Dipole sum rules for the m = 1 state of planar hydrogen, and the bounds that they give

In atomic units and the continuum, H = −½∇² − 1/r in the plane, and ψ is its nodeless state with m = 1, of energy E = −2/9. The operator W = x + iy raises its angular momentum by 1. Let w be the weights of the normalized Wψ on the levels of H, continuum included, and ω their energies above E, in units of 2|E|. From the sums t_k = Σw/ωᵏ, bound the weight C in the continuum; and the weight w₁ of the lowest line. Bounds are rounded outwards. Widths are taken from the printed bounds; other table entries, intermediate steps and diagnostics use unrounded values.

With s = 2r/3, the reduced radial function of Wψ is g = s^(5/2) e⁻ˢ, with the moments ⟨s⁻²⟩ = 1/5, ⟨s⁻¹⟩ = 2/5, ⟨s⟩ = 3, ⟨s²⟩ = 21/2 and ⟨s³⟩ = 42. In its channel, K = (H − E)/(2|E|) acts as K sʲg = [(j + 1)sʲ⁻¹ − ½j(j + 4)sʲ⁻²]g. Its lowest levels are ω₁ = ½(1 − (3/5)²) = 8/25 and ω₂ = ½(1 − (3/7)²) = 20/49, and the continuum starts at ½. Since Kg = g/s, t₋₁ = 2/5 and t₋₂ = 1/5.

Inverse powers stay polynomial (Dalgarno–Lewis). Matching from the top power down gives K⁻¹g = (5/4 + s/2)g, K⁻²g = (45/16 + 9s/8 + s²/6)g and K⁻³g = (475/64 + 95s/32 + 25s²/48 + s³/24)g. So t₁ = 5/4 + 3/2 = 11/4, t₂ = ‖K⁻¹g‖²/‖g‖² = 25/16 + 15/4 + 21/8 = 127/16, and likewise t₃ = 1507/64, t₄ = 18183/256 and t₅ = 221747/1024. All sums to t₁₈ take 29 ms in exact arithmetic. They are moments in u = 1/ω, which lies between 0 and 25/8. Gauss's rule with k free nodes matches 2k moments, and Radau's, with one more node fixed, matches 2k + 1. If a function's next derivative keeps one sign, so does the error of either.

The continuum is u ≤ 2. Under the weights w, u has mean 11/4 and variance 127/16 − (11/4)² = 3/8. By Cantelli, C ≤ (3/8)/(3/8 + (3/4)²) = 2/5 = 0.4. With k = 2, the rule that has a node at 2 puts the rounded weights 0.0431 at 0.8913, 0.2373 at 2.000 and 0.7196 at 3.109. Its weight below 2, without and with that node, encloses C (Chebyshev–Markov–Stieltjes). The width is that node's weight.
k | last sum used | lower | upper | width/C
1 | t₂ | 0 | 0.400 | 279%
2 | t₄ | 0.043 | 0.281 | 166%
3 | t₆ | 0.044 | 0.279 | 164%
4 | t₈ | 0.074 | 0.221 | 102%
5 | t₁₀ | 0.091 | 0.199 | 75%
6 | t₁₂ | 0.092 | 0.198 | 74%
The closed-form spectrum gives C = 0.143590 to six digits (uncertified).

Under the weights w, u has mean 11/4 and variance 127/16 − (11/4)² = 3/8. Cantelli's inequality limits the line at u₁ = 25/8 to w₁ ≤ (3/8)/(3/8 + (3/8)²) = 8/11 ≈ 0.7273. Every other state has u ≤ u₂ = 49/20, where u(u − u₂) ≤ 0. So w₁ ≥ (t₂ − u₂t₁)/(u₁(u₁ − u₂)) = (6/5)/(135/64) = 128/225 ≈ 0.5688. Higher rungs use the best p(u)² of degree 2k from above, and u(u − u₂)p(u)² from below.
k | last sum used | lower | upper | width/w₁
1 | t₂ | 0.568 | 0.728 | 24%
2 | t₄ | 0.670 | 0.687 | 2.5%
3 | t₆ | 0.6782 | 0.6800 | 0.27%
4 | t₈ | 0.67886 | 0.67906 | 0.029%
5 | t₁₀ | 0.678927 | 0.678949 | 0.0032%
6 | t₁₂ | 0.6789335 | 0.6789357 | 0.00032%
The closed-form spectrum gives w₁ = 0.678934 to six digits (uncertified).